A particle in an octomino

· A · B
C D E F
G · H ·

A to H are unit squares. Bound the lowest eigenvalue λ of the continuum −∇² in the lettered region, with ψ = 0 on its walls. How much does λ rise when one square is removed?

Bounds, including those on each rise, are rounded outwards (lower ones down, upper ones up). Gaps and rises come from the printed bounds.

Enlarging the region lowers λ, so the enclosing 4×3 box gives λ ≥ π²(1/16 + 1/9) ≥ 1.713. Rounding it into a disc of the same area 8 also lowers it (Faber–Krahn), so λ ≥ 2.4048²π/8 ≥ 2.271. Along a wall-to-wall chord of length ℓ, the kinetic energy is at least π²/ℓ² per unit probability. Summed over the axis-parallel chords through a point, 1/ℓ² is 1/16 + 1/4 = 5/16 in C, D, E and F; 1/4 + 1 = 5/4 in A, B, G and H. So λ ≥ 5π²/16 ≥ 3.084.

The inscribed 4×1 rectangle CDEF gives λ ≤ 17π²/16 ≤ 10.49. A better trial state mixes the normalized ground states of four rectangles, each extended by zero: u₁ on CDEF (4×1, level 10.49), u₂ on AD (1×2, level 12.34), u₃ on BF (1×2, level 12.34) and u₄ on EH (1×2, level 12.34). Where they overlap, (∫uᵢuⱼ, ∫∇uᵢ·∇uⱼ) is (0.347, 1.08) for u₁u₂ and u₁u₄; (0.144, 0.445) for u₁u₃. These are rounded to the safe side, and ψ = 10u₁ + 5u₂ + 2u₃ + 5u₄ has ∫ψ² ≥ 229.16 and ∫|∇ψ|² ≤ 1949.16, so λ ≤ 8.506.

Hersch's method gives each shared edge its own number p, and adds p∫ψ² over that edge to the energy on one side and −p∫ψ² on the other, which changes nothing in total. Each square then separates into intervals with these Robin coefficients at their ends (∞ at walls), and λ is at least the lowest square's level. The table gives each interval's two coefficients and its ground state, with rounded constants and coordinates measured within the square, and adds up the exact levels, each rounded down.

square | x ends: ground state | y ends: ground state | level ≥
A | (∞, ∞): sin(πx) | (−2, ∞): sinh(1.92(1−y)) | 9.86 − 3.67 = 6.19
B | (∞, ∞): sin(πx) | (−2, ∞): sinh(1.92(1−y)) | 9.86 − 3.67 = 6.19
C | (∞, −0.8): sin(0.759x) | (2, ∞): sin(2.29(1−y)) | 0.57 + 5.23 = 5.80
D | (0.8, 0): cos(0.791(1−x)) | (∞, 2): sin(2.29y) | 0.62 + 5.23 = 5.85
E | (0, 0.8): cos(0.791x) | (2, ∞): sin(2.29(1−y)) | 0.62 + 5.23 = 5.85
F | (−0.8, ∞): sin(0.759(1−x)) | (∞, 2): sin(2.29y) | 0.57 + 5.23 = 5.80
G | (∞, ∞): sin(πx) | (∞, −2): sinh(1.92y) | 9.86 − 3.67 = 6.19
H | (∞, ∞): sin(πx) | (∞, −2): sinh(1.92y) | 9.86 − 3.67 = 6.19

Hence λ ≥ 5.80, set by C and F. Subdividing tightens this. Each row below uses the optimal p on its grid for the lower bound, and Rayleigh–Ritz with piecewise biquadratic functions for the upper one. Graded parts grow as 1:3:5:… from both ends.

parts per side | numbers p | functions | lower | upper | gap/upper | time
1 | 7 | 15 | 5.91 | 7.33 | 19% | 7 ms
2 equal | 46 | 93 | 6.32 | 7.23 | 13% | 10 ms
4 equal | 220 | 441 | 6.70 | 7.14 | 6.2% | 30 ms
8 equal | 952 | 1905 | 6.91 | 7.11 | 2.8% | 90 ms
8 graded | 952 | 1905 | 6.998 | 7.092 | 1.3% | 90 ms
16 graded | 3952 | 7905 | 7.061 | 7.089 | 0.39% | 0.4 s

The certificate's 5.80 closes 68% of the gap between the chords' 3.084 and the upper bound 7.089.

Removing a square can only raise λ. The same method encloses the new level, here for four of the squares, beside the (uncertified) probability that it held before. Rises are measured from [7.061, 7.089].

removed | probability | lower | upper | rise
A | 5.6% | 7.671 | 7.712 | 8.2% to 9.3%
B | 0.9% | 7.154 | 7.199 | 0.91% to 2.0%
C, which cuts off G | 7.3% | 7.457 | 7.503 | 5.1% to 6.3%
D, which cuts off A and CG | 36% | 8.626 | 8.669 | 21% to 23%